Consistent marginals for the spin-½ XXZ J₁–J₂ chain with a field along z

Each site n ∈ ℤ has a spin Sₙ of length ½ (ħ = 1), and

H = Σₙ [SˣₙSˣₙ₊₁ + SʸₙSʸₙ₊₁ − 0.5 (SᶻₙSᶻₙ₊₁ + SˣₙSˣₙ₊₂ + SʸₙSʸₙ₊₂ + Sᶻₙ) + 0.25 SᶻₙSᶻₙ₊₂].

Bound the ground-state energy per site, e, by requiring a cluster's density matrix to look translation invariant.

Gaps and percentages come from the printed, rounded numbers.

On S₁S₂S₃, sharing each term equally among its copies gives

K = (1/2) (Sˣ₁Sˣ₂ + Sʸ₁Sʸ₂ + Sˣ₂Sˣ₃ + Sʸ₂Sʸ₃) − (1/4) (Sᶻ₁Sᶻ₂ + Sᶻ₂Sᶻ₃) − (1/2) (Sˣ₁Sˣ₃ + Sʸ₁Sʸ₃) + (1/4) Sᶻ₁Sᶻ₃ − (1/6) (Sᶻ₁ + Sᶻ₂ + Sᶻ₃),

whose translates add up to H. The sectors of K begin at 0.1875 for total Sᶻ = −3/2 (1 state), −0.412 for −½ (3), −(7 + 12√3)/48 ≈ −0.57885 for ½ (3) and −0.3125 for 3/2 (1). So e ≥ −0.5789 (bounds are verified and rounded outwards). Averaged over translations, the true state has the same reduced density matrix (marginal) on S₁S₂ and S₂S₃, and minimizing ⟨K⟩ under that condition raises the bound to −0.5625. To see what matters, each row below requires one more operator to have the same mean on all its copies in the cluster. Each was picked for its gain and simplicity, from up to 13 tried at that step.

operator | copies' means in the previous optimal density matrix | e ≥ | part of the full gain so far
Sᶻₙ | 0.11, 0.29, 0.11 | −0.5625 | 100%

The multipliers of these conditions add terms that cancel between translates. Rounded, they give the certificate

K′ = 0.5 (Sˣ₁Sˣ₂ + Sʸ₁Sʸ₂) + 0.5 (Sˣ₂Sˣ₃ + Sʸ₂Sʸ₃) − 0.25 Sᶻ₁Sᶻ₂ − 0.25 Sᶻ₂Sᶻ₃ − 0.5 (Sˣ₁Sˣ₃ + Sʸ₁Sʸ₃) + 0.25 Sᶻ₁Sᶻ₃ − 0.25 Sᶻ₁ − 0.25 Sᶻ₃.

On ↑↑↓, ↑↓↑, ↓↑↑ the matrix is [[−0.0625, 0.25, −0.25], [0.25, −0.0625, 0.25], [−0.25, 0.25, −0.0625]]. The sectors of K′ begin at 0.1875 for total Sᶻ = −3/2, −0.453 for −½, −0.5625 for ½ and −0.3125 for 3/2. So e ≥ −0.5625.

On S₁…S₄, equal shares give −0.50297, and equal marginals on S₁S₂S₃ and S₂S₃S₄ give −0.5.

operator | copies' means in the previous optimal density matrix | e ≥ | part of the full gain so far
SˣₙSˣₙ₊₁ + SʸₙSʸₙ₊₁ | −0.247, −0.285, −0.247 | −0.50025 | 92%
SᶻₙSᶻₙ₊₁ | −0.014, −0.011, −0.014 | −0.5 | 100%

Rounded, the multipliers of these conditions give

K″ = 0.5 (Sˣ₁Sˣ₂ + Sʸ₁Sʸ₂) + 0.5 (Sˣ₃Sˣ₄ + Sʸ₃Sʸ₄) − 0.3 Sᶻ₁Sᶻ₂ + 0.1 Sᶻ₂Sᶻ₃ − 0.3 Sᶻ₃Sᶻ₄ − 0.25 (Sˣ₁Sˣ₃ + Sʸ₁Sʸ₃) − 0.25 (Sˣ₂Sˣ₄ + Sʸ₂Sʸ₄) + 0.125 Sᶻ₁Sᶻ₃ + 0.125 Sᶻ₂Sᶻ₄ − 0.1 Sᶻ₁ − 0.15 Sᶻ₂ − 0.15 Sᶻ₃ − 0.1 Sᶻ₄.

On ↑↑↑↓, ↑↑↓↑, ↑↓↑↑, ↓↑↑↑ the matrix is [[−0.125, 0.25, −0.125, 0], [0.25, −0.125, 0, −0.125], [−0.125, 0, −0.125, 0.25], [0, −0.125, 0.25, −0.125]]. The lowest sectors of K″ begin at −0.497 for total Sᶻ = 0, −0.5 for 1 and −0.3125 for 2. So e ≥ −0.5.

Matrix-product states of bond dimension χ give e ≤ −0.450 (χ = 2), −0.458 (χ = 4) and −0.459 (χ = 8 to 32). The best product state found has −0.4250, so the correlation energy is about 0.0340. The table's three lower bounds impose no condition, equal means for the terms of H, and equal marginals. The gap from the third to −0.459 is given relative to the correlation energy.

cluster | states | no condition | terms of H | marginals | gap | time
S₁S₂S₃ | 8 | −0.5789 | −0.5625 | −0.5625 | 304% | 0.3 s
S₁…S₄ | 16 | −0.50297 | −0.5 | −0.5 | 121% | 0.04 s
S₁…S₅ | 32 | −0.500 | −0.489 | −0.489 | 88% | 0.04 s
S₁…S₆ | 64 | −0.495 | −0.483 | −0.483 | 71% | 0.08 s
S₁…S₇ | 128 | −0.485 | −0.473 | −0.472 | 38% | 0.2 s
S₁…S₈ | 256 | −0.481 | −0.470 | −0.470 | 32% | 1 s

Hence −0.470 ≤ e ≤ −0.459. The lower bound comes from the marginals on S₁…S₈, by a separate certificate that is not printed. On S₁…S₈, operators outside H add nothing to the digits of −0.470.

uncertified mean | optimum on 3 spins | on 8 | trial state
SˣₙSˣₙ₊₁ + SʸₙSʸₙ₊₁ | −0.333 | −0.270 | −0.254
SᶻₙSᶻₙ₊₁ | −0.083 | −0.025 | −0.010
SˣₙSˣₙ₊₂ + SʸₙSʸₙ₊₂ | 0.333 | 0.270 | 0.246
SᶻₙSᶻₙ₊₂ | −0.083 | −0.029 | −0.012
Sᶻₙ | 0.167 | 0.139 | 0.168

The optimum has entropy under 0.01 bits on S₁S₂S₃ but 0.92 on S₁S₂, a drop that no translation-invariant state can have. On S₁…S₈ the drop is 0.62 bits.

With coefficient g on O = Sᶻₙ, equal marginals within S₁…S₇ and freshly optimized trial states with χ ≤ 16 give:

g | e ≥ | e ≤ | product state | gap | ⟨O⟩ at the optimum | in the trial state
−0.25 | −0.446 | −0.427 | −0.388 | 49% | 0.071 | 0.083
−0.5 | −0.472 | −0.459 | −0.4250 | 38% | 0.201 | 0.168
−0.75 | −0.526 | −0.511 | −0.488 | 65% | 0.214 | 0.255
−1 | −0.599 | −0.586 | −0.575 | 118% | 0.357 | 0.346
−1.5 | −0.812501 | −0.812499 | −0.812500 | too little correlation energy | 0.500 | 0.500